Uncertainty principles compared for a three-term power-law potential in three dimensions

A particle in three dimensions has H = −∇² + V with V = r⁴/4 − 10/r + 4/r² (ħ²/2m = 1). E₀ is its lowest energy with angular momentum ℓ = 1. Find which inequalities for the kinetic energy T bound E₀, and how well.

Bounds are rounded outwards (lower ones down, upper ones up). Gaps and percentages come from the rounded numbers as printed.

Writing ψ = rYf(r), with Y a spherical harmonic, makes f a radial function in 5 dimensions, with ∇²f = f″ + 4f′/r and weight r⁴.

The radial field r^q has divergence (q + 4)r^(q − 1), so Cauchy–Schwarz gives 4T⟨r^(2q)⟩ ≥ (q + 4)²⟨r^(q − 1)⟩². The power means ⟨r^k⟩^(1/k) grow with k.

Hardy, q = −1. T ≥ (9/4)⟨1/r²⟩, so H ≥ U = r⁴/4 − 10/r + 25/(4r²), and
  r²(U + 18/5) = r⁶/4 + 18r²/5 − 10r + 25/4 = (r − 1)²(r⁴/4 + r³/2 + 3r²/4 + r + 5/8) + (169/40)(r − 15/13)² ≥ 0
gives E₀ ≥ −18/5 = −3.6.

Coulomb, q = 0. With s = 1/⟨1/r⟩, T ≥ 4/s², while ⟨r⁴⟩ ≥ s⁴, ⟨1/r⟩ = 1/s and ⟨1/r²⟩ ≥ 1/s². So ⟨H⟩ ≥ F = s⁴/4 − 10/s + 8/s², and
  s²(F + 58/25) = s⁶/4 + 58s²/25 − 10s + 8 = (s − 5/4)²(s⁴/4 + 5s³/8 + 75s²/64 + 125s/64 + 31479/6400) + (11601/25600)(s − 5/6)² ≥ 0
gives E₀ ≥ −58/25 = −2.32.

Heisenberg, q = 1. With s = √⟨r²⟩, T ≥ 25/(4s²). But ⟨1/r⟩ ≥ 1/s points the wrong way for −10/r, so the minimum of s⁴/4 − 10/s + 41/(4s²), about −0.9576, is not shown to be a bound.

Sharing T. A share α holds off the attraction, as αT − 10⟨1/r⟩ ≥ −25/(4α) by q = 0, and the rest uses q = 1, with s = √⟨r²⟩ and T ≥ 25/(4s²). The best share is near 1. For α = 15/16 the rest is at least F = s⁴/4 + 281/(64s²), and
  s²(F − 19/6) = s⁶/4 − 19s²/6 + 281/64 = (1/4)s²(s² − 2)² + (s² − 25/12)² + 29/576 ≥ 0
gives E₀ ≥ −20/3 + 19/6 = −7/2 = −3.5.

Upper bound. The mean energy of any trial state is at least E₀. The state f = r e^(−a²r²/2) has ⟨rⁿ⁺²⟩/⟨rⁿ⟩ = (n + 7)/(2a²) and ⟨r⟩ = 16/(5√π·a), and kinetic energy 19a²/10. So ⟨H⟩ = 19a²/10 + 63/(16a⁴) − 32a/(3√π) + 8a²/5, which has a minimum near a = 1.35, and a = 4/3 gives E₀ ≤ 152/45 + 5103/4096 − 128/(9√π) + 128/45 < −0.55.

So −2.32 ≤ E₀ ≤ −0.55, a gap of 32% of the height above the bottom of the well (5.51). Numerically (uncertified) E₀ ≈ −0.641. On the same scale the lower bounds −3.60, −2.32 and −3.50 miss it by 54%, 30% and 52%, and the upper by 1.7%.